Where are the electrons of the thorium atom?

The thorium atom has 90 electrons and a fixed nucleus, with H = Σᵢ(−½∇ᵢ² − 90/rᵢ) + W (continuum, nonrelativistic, atomic units), where W sums 1/rᵢⱼ over 4005 pairs. Let n count the electrons within R of the nucleus. Bound ⟨n⟩ in an exact ground state, of energy E, for R = 0.022, 0.076, 0.2, 0.58 and 4.4 bohr.

Bounds are rounded outwards (lower ones down, upper ones up). The gap and percentages come from the printed numbers.

The Hartree–Fock determinant [Rn] 5f² 6d 7s ⁵K gives E ≤ −24359. So for any number t, a lower bound L on H + tn gives, in the ground state, t⟨n⟩ ≥ L − E ≥ L + 24359. Smearing the 90 electrons to Gaussians of width s lowers their repulsion, and their difference from a screening charge (charges q shaped like exp(−r²/a²)) has a positive Coulomb energy. Dropping that square gives Onsager's inequality W ≥ Σᵢu(rᵢ) − D, with u(r) = maxₛ[Σq erf(r/√(a² + s²))/r − 1/(√(2π)s)] and D = ΣΣqq′/√(π(a² + a′²)). That leaves independent electrons, whose lowest levels we add up. At t = 0, (q, a) = (3.9, 0.024), (16.3, 0.091), (39, 0.29), (28.8, 0.98) gives D ≤ 9467.25 (the unrounded sum of self-energies near 253, 1165, 2092, 338 and cross terms near 762, 590, 129, 2360, 538, 1240). At a few radii, with one term for each Gaussian and the smeared electron's self-energy last, adding the terms as rounded:

r | best s | u(r) | screened charge 90 − ru
0.01 | 0.012 | 157 + 200 + 152 + 33 − 33 = 509 | 84.9
0.03 | 0.017 | 111 + 192 + 151 + 33 − 23 = 464 | 76.1
0.1 | 0.036 | 39.0 + 138.8 + 144.9 + 33.0 − 11.1 = 344.6 | 55.5
0.3 | 0.085 | 13.0 + 54.3 + 109.2 + 32.0 − 4.7 = 203.8 | 28.9
1 | 0.31 | 3.90 + 16.30 + 38.97 + 23.94 − 1.29 = 81.82 | 8.2
3 | 1.2 | 1.30 + 5.43 + 12.99 + 9.54 − 0.33 = 28.93 | 3.2
10 | 4.2 | 0.390 + 1.629 + 3.897 + 2.877 − 0.095 = 8.698 | 3.0

Lower bounds on the filled levels of −½∇² − 90/r + u are 1s² −3557.16, 2s² −618.80, 2p⁶ −600.09, 3s² −156.25, 3p⁶ −146.67, 3d¹⁰ −128.31, 4s² −39.35, 4p⁶ −34.89, 4d¹⁰ −26.48, 4f¹⁴ −14.82, 5s² −8.75, 5p⁶ −7.01, 5d¹⁰ −3.94, 6s² −1.53, 6p⁶ −1.11, 6d⁴ −0.58, so E ≥ −15299.40 − 9467.25 ≥ −24767. That gap, 408 or 1.7% of the upper bound's size, gets divided by t, so t can't be small, while a large t distorts the atom.

The term tn is a barrier of radius R for t > 0, which bounds the count from below, and a well for t < 0, which bounds it from above. The screening is refitted each time. The table has the best t tried from a round series, and, if that gives information, a smaller and a larger one.

R | t | L | count
0.022 | 1000 | −22906 | ≥ 1.4
0.022 | 2000 | −21282 | ≥ 1.5
0.022 | 5000 | −18267 | ≥ 1.2
0.022 | −700 | −26215 | ≤ 2.7
0.022 | −1500 | −28038 | ≤ 2.5
0.022 | −3000 | −32123 | ≤ 2.6
0.076 | 150 | −23323 | ≥ 6.9
0.076 | 300 | −22007 | ≥ 7.8
0.076 | 700 | −19280 | ≥ 7.2
0.076 | −150 | −26352 | ≤ 13.3
0.076 | −300 | −28101 | ≤ 12.5
0.076 | −700 | −33712 | ≤ 13.4
0.2 | 70 | −22899 | ≥ 20.8
0.2 | 150 | −21047 | ≥ 22.0
0.2 | 300 | −18709 | ≥ 18.8
0.2 | −50 | −26237 | ≤ 37.6
0.2 | −100 | −27862 | ≤ 35.1
0.2 | −200 | −31620 | ≤ 36.4
0.58 | 20 | −23596 | ≥ 38.1
0.58 | 50 | −22108 | ≥ 45.0
0.58 | 100 | −20350 | ≥ 40.0
0.58 | −20 | −26021 | ≤ 83.1
0.58 | −50 | −28170 | ≤ 76.3
0.58 | −100 | −32401 | ≤ 80.5
4.4 | 20 | −23257 | ≥ 55.1
4.4 | 50 | −21448 | ≥ 58.2
4.4 | 100 | −19110 | ≥ 52.4
4.4 | −700 | −87767 | ≤ 90.6 (no information)

For the barrier of height 2000 and radius 0.022, (q, a) = (3.8, 0.029), (16.3, 0.095), (38.5, 0.29), (29.3, 0.97) gives D ≤ 9236.69 and, per electron, the lower bounds 1s² −2248.13, 2p⁶ −548.85, 2s² −505.23, 3p⁶ −134.50, 3s² −132.20, 3d¹⁰ −131.41, 4s² −33.36, 4p⁶ −31.98, 4d¹⁰ −27.49, 4f¹⁴ −15.73, 5s² −7.25, 5p⁶ −6.34, 5d¹⁰ −4.19, 6s² −1.34, 6p⁶ −1.07, 5f⁴ −0.68, so H + tn ≥ −12045.30 − 9236.69 ≥ −21282. Hence ⟨n⟩ ≥ (−21282 + 24359)/2000 ≥ 1.5.

For the well of depth 1500 and radius 0.022, (q, a) = (4.6, 0.023), (15.9, 0.09), (39, 0.29), (28.3, 0.98) gives D ≤ 9679.09 and, per electron, the lower bounds 1s² −4718.54, 2p⁶ −681.28, 2s² −672.77, 3s² −167.25, 3p⁶ −165.22, 3d¹⁰ −125.84, 4s² −42.18, 4p⁶ −39.67, 4d¹⁰ −25.87, 4f¹⁴ −14.32, 5s² −9.57, 5p⁶ −8.26, 5d¹⁰ −3.92, 6s² −1.75, 6p⁶ −1.35, 6d² −0.64, 7s² −0.64, so H + tn ≥ −18358.14 − 9679.09 ≥ −28038. Hence ⟨n⟩ ≤ (−28038 + 24359)/(−1500) ≤ 2.5.

Taking the best rows, and that the count lies between 0 and 90:

R | subshells with ⟨r⟩ < R | determinant's count | certified count | enclosed charge 90 − ⟨n⟩
0.022 | 1s | 2.0 | 1.5 to 2.5 | 87.5 to 88.5
0.076 | 1s 2s 2p | 10.0 | 7.8 to 12.5 | 77.5 to 82.2
0.2 | 1s 2s 2p 3s 3p 3d | 27.8 | 22.0 to 35.1 | 54.9 to 68.0
0.58 | 1s 2s 2p 3s 3p 3d 4s 4p 4d 4f | 60.0 | 45.0 to 76.3 | 13.7 to 45.0
4.4 | 1s 2s 2p 3s 3p 3d 4s 4p 4d 4f 5s 5p 5d 5f 6s 6p 6d | 89.0 | 58.2 to 90.0 | 0.0 to 31.8

The intervals span 50%, 47%, 47%, 52% and 36% of the determinant's counts. On average at most 31.8 electrons lie beyond 4.4 bohr.